Particular solutions in a notched octagon

The vertices are A(0, 0), B(7, 1), C(3, 3), D(8, 2), E(8, 4), F(5, 5), G(4, 5) and H(0, 3), anticlockwise. Enclose the lowest eigenvalues of the continuum −∇² with hard walls.

Bounds are rounded outwards (lower ones down, upper ones up), and the relative error ε is rounded up.

In polar coordinates about a corner, with θ = 0 on the next side and continuous across the polygon, write [ν] = J_ν(1.23r) sin νθ. If ν is a multiple of 180°/angle, this vanishes on both adjacent sides. The sum u of the terms below solves −∇²u = 1.23²u exactly, and is fitted to be small on the walls. Every fit starts from an accurate finite-element estimate of the level.

corner | angle | terms | r, θ at (2, 2) | value there
A | 81.87° | 0.49[2.199] | 2.828, 36.9° | 0.2271
B | 34.70° | 0.92[5.188] | 5.099, 15.3° | 0.3268
C | 344.74° | 0.83[0.522] + 0.16[1.044] + 0.03[1.566] − 0.07[2.089] + 0.21[2.611] − 0.12[3.133] | 1.414, 236.3° | 0.2869
D | 78.69° | −0.47[2.287] | 6.000, 90.0° | −0.0605
E | 108.43° | 0.08[1.660] + 0.89[3.320] | 6.325, 36.9° | −0.1805
F | 161.57° | −0.12[1.114] − 0.39[2.228] − 0.58[3.342] | 4.243, 45.0° | −0.1049
G | 153.43° | 0.23[1.173] + 0.23[2.346] | 3.606, 29.7° | 0.0568
H | 116.57° | 0.94[1.544] + 0.53[3.088] | 2.236, 63.4° | 0.4413

side | u at its midpoint, corner by corner | proved bound on its size along the side
AB | 0.082 − 0.046 − 0.012 + 0.188 − 0.072 − 0.180 = −0.040 | 0.045
BC | −0.072 + 0.094 + 0.053 + 0.223 − 0.006 − 0.288 = 0.004 | 0.058
CD | −0.0804 − 0.0166 + 0.1138 + 0.1492 − 0.0295 − 0.1363 = 0.0002 | 0.041
DE | 0.0548 − 0.0203 − 0.0249 − 0.1146 − 0.0450 + 0.1467 = −0.0033 | 0.0042
EF | 0.091 + 0.133 − 0.107 − 0.206 − 0.028 + 0.140 = 0.023 | 0.025
FG | −0.054 − 0.088 + 0.090 + 0.024 + 0.054 − 0.031 = −0.005 | 0.021
GH | −0.016 − 0.124 + 0.534 + 0.032 − 0.131 − 0.304 = −0.009 | 0.056
HA | 0.072 − 0.272 + 0.058 + 0.037 + 0.192 − 0.047 = 0.040 | 0.056

On the disc of radius 1.4 about (2, 2), the angular mean of u is 0.993 J₀(1.23r), whose square integrates to 0.993²π×1.4²(J₀² + J₁²), with J₀ = 0.385 and J₁ = 0.579 at the rim. So ‖u‖ ≥ 1.71. Then ε = (wall maximum)√area/‖u‖ ≤ 0.058√26.5/1.71 ≤ 0.18, and Moler–Payne puts a level between 1.23²/(1 ± ε), in [1.28, 1.85]. It is λ₁, since finite elements prove λ₂ ≥ 2.33. Longer sums, with the wavenumber refitted, give:

terms | relative error ε | lower | upper | time
24 | 0.063 | 1.42 | 1.62 | 0.5 s
32 | 0.0093 | 1.504 | 1.533 | 0.7 s
40 | 0.0033 | 1.514 | 1.525 | 0.8 s
48 | 0.0033 | 1.514 | 1.525 | 0.9 s

With one corner left out and all 40 terms placed at the others, ε is useless without C (ν = 0.522), 0.036 without H (ν = 1.544), 0.0054 without G (ν = 1.173), 0.0048 without A (ν = 2.199), 0.0042 without F (ν = 1.114), 0.0039 without E (ν = 1.660), 0.0036 without B (ν = 5.188) and 0.0036 without D (ν = 2.287).

Higher levels are enclosed in the same way, and numbered by finite-element bounds on their neighbours.

level | the one before ≤ | the next ≥ | ε, 48 terms | enclosure
2 | 1.52 | 3.14 | 0.0032 | 2.357 to 2.373
3 | 2.37 | 3.40 | 0.0038 | 3.182 to 3.207
4 | 3.20 | 3.81 | 0.0088 | 3.462 to 3.524